Freezing one spin at a time: a lower bound for a seven-site cluster with 11 bonds in the Hubbard model

The seven sites have one orbital each, and the 11 bonds are 1–2–…–7, 2–5, 2–7, 3–6, 4–6 and 4–7. The Hamiltonian is H = −Σ tᵢⱼhᵢⱼ + U Σ nᵢ↑nᵢ↓, where hᵢⱼ = Σσ (c†ᵢσ cⱼσ + h.c.) hops along a bond. The hopping tᵢⱼ is 2 on 4–6, and 1 on the other bonds, with U = 4.

We bound E₀, the lowest energy of this finite lattice model with eight electrons, from below using only 7×7 matrices.

Bounds are rounded outwards (lower ones down, upper ones up), unless marked “about”. Gaps and percentages come from the printed numbers.

The one-electron levels are −3.928, −1.190, 0 (twice), 0.488, 2 and 2.630, so eight free electrons close a shell below a gap of 0.488. Minimizing the one-body part and the interaction separately gives about −6.24. From above, the best determinant found, which breaks spin symmetry with |n↑ − n↓| up to 0.78, gives −1.705 and a Lanczos vector of spin 0 over 1225 determinants gives E₀ ≤ −2.375, a correlation energy of 0.670.

Every multiplet has a state with four electrons of each spin. Write H = H↑ + H↓, where H↑ has the up spins' one-body terms and half of the interaction. The down electrons don't move in H↑ (a Falicov–Kimball model), so its minimum is found by freezing them on four sites, raising those by 2, and filling the lowest four levels. H↓ has the same minimum. There are 35 patterns, in 11 symmetry classes, and all were bounded in interval arithmetic in <0.01 s. These are the lowest eight and the highest two. A bond is cut if just one of its ends holds a frozen electron.

frozen on | equivalent patterns | bonds cut | moving electrons there | energy ≥
{1, 2, 4, 6} | 1 | 9 | 1.45 | −2.0325
{3, 4, 5, 6} | 3 | 4 | 1.21 | −1.9410
{1, 3, 4, 6} | 3 | 6 | 1.38 | −1.9302
{2, 3, 4, 6} | 3 | 7 | 1.31 | −1.8963
{1, 2, 3, 4} | 6 | 6 | 1.52 | −1.5833
{2, 3, 4, 5} | 6 | 6 | 1.40 | −1.4685
{1, 3, 4, 5} | 6 | 7 | 1.70 | −1.2025
{3, 4, 5, 7} | 2 | 7 | not unique | −1.1767
{2, 3, 5, 7} | 1 | 7 | not unique | −0.3554
{1, 3, 5, 7} | 1 | 10 | not unique | −0.1173

With {1, 2, 4, 6} frozen, the filled levels are −2.798, 0 (twice) and 0.766, and the next is 2.183. Before rounding, the filled levels add up to the table's first energy, so E₀ ≥ 2×(−2.0325) = −4.0650. That closes 56% of the distance from −6.24 to the upper bound and leaves 252% of the correlation energy.

Nothing yet makes the frozen and the moving electrons share one density, as the two spins do at Sᶻ = 0 in any multiplet. Adding Σ wᵢ(nᵢ↑ − nᵢ↓) to H↑ and subtracting it from H↓ leaves H unchanged, and keeps the halves mirror images. A moving electron now pays wᵢ and a frozen one −wᵢ. The table gives mean densities per spin and site for the pattern above, each rounded on its own, and tuned values of w, with w₁ = 0.

equivalent sites | frozen | moving | trial state | w
1 | 1 | 0.28 | 0.60 | 0
2 | 1 | 0.50 | 0.67 | −0.06
3, 5, 7 | 0 | 0.85 | 0.60 | 0.05
4, 6 | 1 | 0.33 | 0.46 | −0.48

lowest patterns now | bonds cut | filled levels' sum ≥ | Σw over the pattern | energy ≥
{3, 4, 5, 6} | 4 | −2.3050 | −0.86 | −1.4450
{2, 3, 4, 5} | 6 | −1.8832 | −0.44 | −1.4432
{1, 2, 3, 5} | 5 | −1.4001 | 0.04 | −1.4401
{1, 2, 3, 4} | 6 | −1.9245 | −0.49 | −1.4345
{2, 3, 5, 7} | 7 | −1.2948 | 0.09 | −1.3848
{1, 3, 4, 6} | 6 | −2.2242 | −0.91 | −1.3142

So E₀ ≥ 2×(−1.4450) = −2.8900, and the gap shrinks by 70%, to 77% of the correlation energy. For other U and electron numbers N the same steps give:

U | N | a lowest pattern at w = 0 | bonds cut | E₀ ≥ | with tuned w | E₀ ≤ (determinant)
−4 | 8 | {2, 3, 5, 7} | 7 | −22.650 | −22.022 | −21.119
0.5 | 8 | {1, 2, 4, 6} | 9 | −9.426 | −8.986 | −8.958
2 | 8 | {1, 2, 4, 6} | 9 | −7.061 | −5.972 | −5.550
8 | 8 | {3, 4, 5, 6} | 4 | 0.662 | 1.892 | 3.446
16 | 8 | {3, 4, 5, 6} | 4 | 9.056 | 10.379 | 11.898
4 | 2 | {1} | 1 | −7.844 | −7.275 | −7.079
4 | 4 | {3, 5} | 6 | −9.511 | −8.383 | −7.663
4 | 6 | {1, 3, 4} | 6 | −7.911 | −7.609 | −6.816
4 | 10 | {2, 3, 4, 5, 6} | 4 | 3.281 | 4.721 | 5.532
4 | 12 | {1, 2, 3, 4, 5, 7} | 4 | 14.838 | 15.190 | 15.371